Confining the equilibrium size of ²Σ⁺ in three electrons on charges 3/2, 3/2 and 1 (line)

Three electrons move in the continuum around fixed point charges: X(1), X(2) and X(3) lie on a line in that order, with spacing R. In atomic units Ĥ = h₁ + h₂ + h₃ + 1/r₁₂ + 1/r₁₃ + 1/r₂₃ + C/R, with h = −∇²/2 − (3/2)/r_X(1) − (3/2)/r_X(2) − 1/r_X(3). Here C/R is the centres' exact repulsion, so C is (3/2)/1 + (9/4)/1 + (3/2)/2 = 4.5. The point group is C∞v, of whose rotations about the z axis only multiples of 45° are used to sort the states. E(R) is the lowest level in ²Σ⁺ (totally symmetric). Where is its minimum, with the shape held fixed?

Bounds are rounded outwards (lower ones down, upper ones up), and each chord's constant term comes from its rounded slope. Gaps and percentages come from the printed numbers, and the gaps are rounded up.

At each size, h is replaced by certified lower bounds on its levels, and 1/r₁₂ by the smaller (Q r₁₂ Q)⁻¹ on a set Q of orbital pairs. That is Bazley's lower bound on E, and it also gives a ρ below the next level. A normalized ψ of K correlated Gaussians gives the upper bound λ, with residual r = (Ĥ − λ)ψ. For a shift c that makes Ĥ + c positive, (Ĥ − E)(Ĥ − ρ)/(Ĥ + c) ≥ 0. This weighted form of Temple's inequality puts E within the gap μ(ρ + c)/(ρ − λ) of λ, for a certified μ ≥ ⟨r|(Ĥ + c)⁻¹|r⟩, rounded up far enough to cover the rounding of λ. An uncertified scan with a small basis locates the well and guides the choice of sizes. At R = 1.75, where ρ = −2.581 and c = 10.129:

K | λ | weighted gap
16 | −2.843 | 0.0865·7.548/0.262 ≤ 2.492
32 | −2.879 | 0.0317·7.548/0.298 ≤ 0.803
64 | −2.890 | 0.0103·7.548/0.309 ≤ 0.252
128 | −2.8937 | 0.00278·7.548/0.3127 ≤ 0.0672
256 | −2.8946 | 0.000637·7.548/0.3136 ≤ 0.0154

The well's lowest upper bound is U = −2.8946, at R = 1.75. Other sizes, each with its own c, can do with fewer Gaussians where they lie well above that:

R | Bazley | ρ | K | λ | weighted gap | best lower bound L | seconds
0.5 | −0.3050 | −0.108 | 16 | −0.157 | 0.114·15.292/0.049 ≤ 35.578 | −0.3050 | 13
1.1 | −2.7445 | −2.239 | 256 | −2.6782 | 0.000545·10.571/0.4392 ≤ 0.0132 | −2.6914 | 110
1.45 | −2.9216 | −2.446 | 256 | −2.8667 | 0.000616·8.051/0.4207 ≤ 0.0118 | −2.8785 | 110
1.75 | −2.9481 | −2.581 | 256 | −2.8946 | 0.000637·7.548/0.3136 ≤ 0.0154 | −2.9100 | 130
2.2 | −2.9126 | −2.664 | 256 | −2.8706 | 0.000601·7.391/0.2066 ≤ 0.0216 | −2.8922 | 110
2.45 | −2.8909 | −2.681 | 256 | −2.8496 | 0.000557·7.283/0.1686 ≤ 0.0241 | −2.8737 | 99
3.1 | −2.8383 | −2.692 | 256 | −2.8002 | 0.000395·7.357/0.1082 ≤ 0.0269 | −2.8271 | 110
4.3 | −2.7752 | −2.702 | 256 | −2.7396 | 0.000179·7.752/0.0376 ≤ 0.0370 | −2.7752 | 100
6.3 | −2.7465 | −2.737 | 64 | −2.712 | no bound | −2.7465 | 15
9.5 | −2.7269 | −2.728 | 64 | −2.642 | no bound | −2.7269 | 18

Scaling lengths by R turns R²Ĥ into a kinetic energy plus R times a fixed potential, so R²E is concave and lies above its chords. Between sizes a and b, R²(E − U) is therefore at least its own chord less |U|(R − a)(b − R). Give each size with L > U the reach w = R√((L − U)/|U|), rounded down. By Cauchy–Schwarz, E stays above U between two sizes whose reaches add up to more than the step between them:

R | L − U | w | w + next w, against the step
0.5 | 2.5896 | 0.472 | 0.763 > 0.6
1.1 | 0.2032 | 0.291 | 0.399 > 0.35
1.45 | 0.0161 | 0.108 | —
1.75 | −0.0154 | no reach | —
2.2 | 0.0024 | 0.0633 | 0.2713 > 0.25
2.45 | 0.0209 | 0.208 | 0.681 > 0.65
3.1 | 0.0675 | 0.473 | 1.346 > 1.2
4.3 | 0.1194 | 0.873 | 2.293 > 2
6.3 | 0.1481 | 1.42 | 3.7 > 3.2
9.5 | 0.1677 | 2.28 | —

For small R, uniting the centres and dropping the electrons' repulsion (1s² 2s, charge 4) gives E ≥ −18 + 4.5/R, which is at least 4.50 up to R = 0.2. Its reach there is 0.319, and 0.791 > 0.3 joins it to R = 0.5. Over R ≤ 9.5, then, E is lowest between R = 1.45 and 2.2 (±21%), which proves a local minimum. The chords there, rounded down to R²E ≥ 7.7705 − 9.5328R and 10.8685 − 11.3031R, keep E above −2.924 and −2.939, so that minimum is in [−2.939, −2.8946]. Reaching R = 9.5 from there costs at least 0.1677. The minimum is between 0.1446 and 0.189 below separated centres with one 1s electron on a charge 3/2, one 1s electron on another charge 3/2 and one 1s electron on a charge 1 (−9/8 − 9/8 − 1/2 = −2.75), a depth known to ±13%. Other ways of breaking up, or of changing shape, may lie lower. Bazley's bounds alone first exceed U at R = 1.1 and 2.45, going outwards.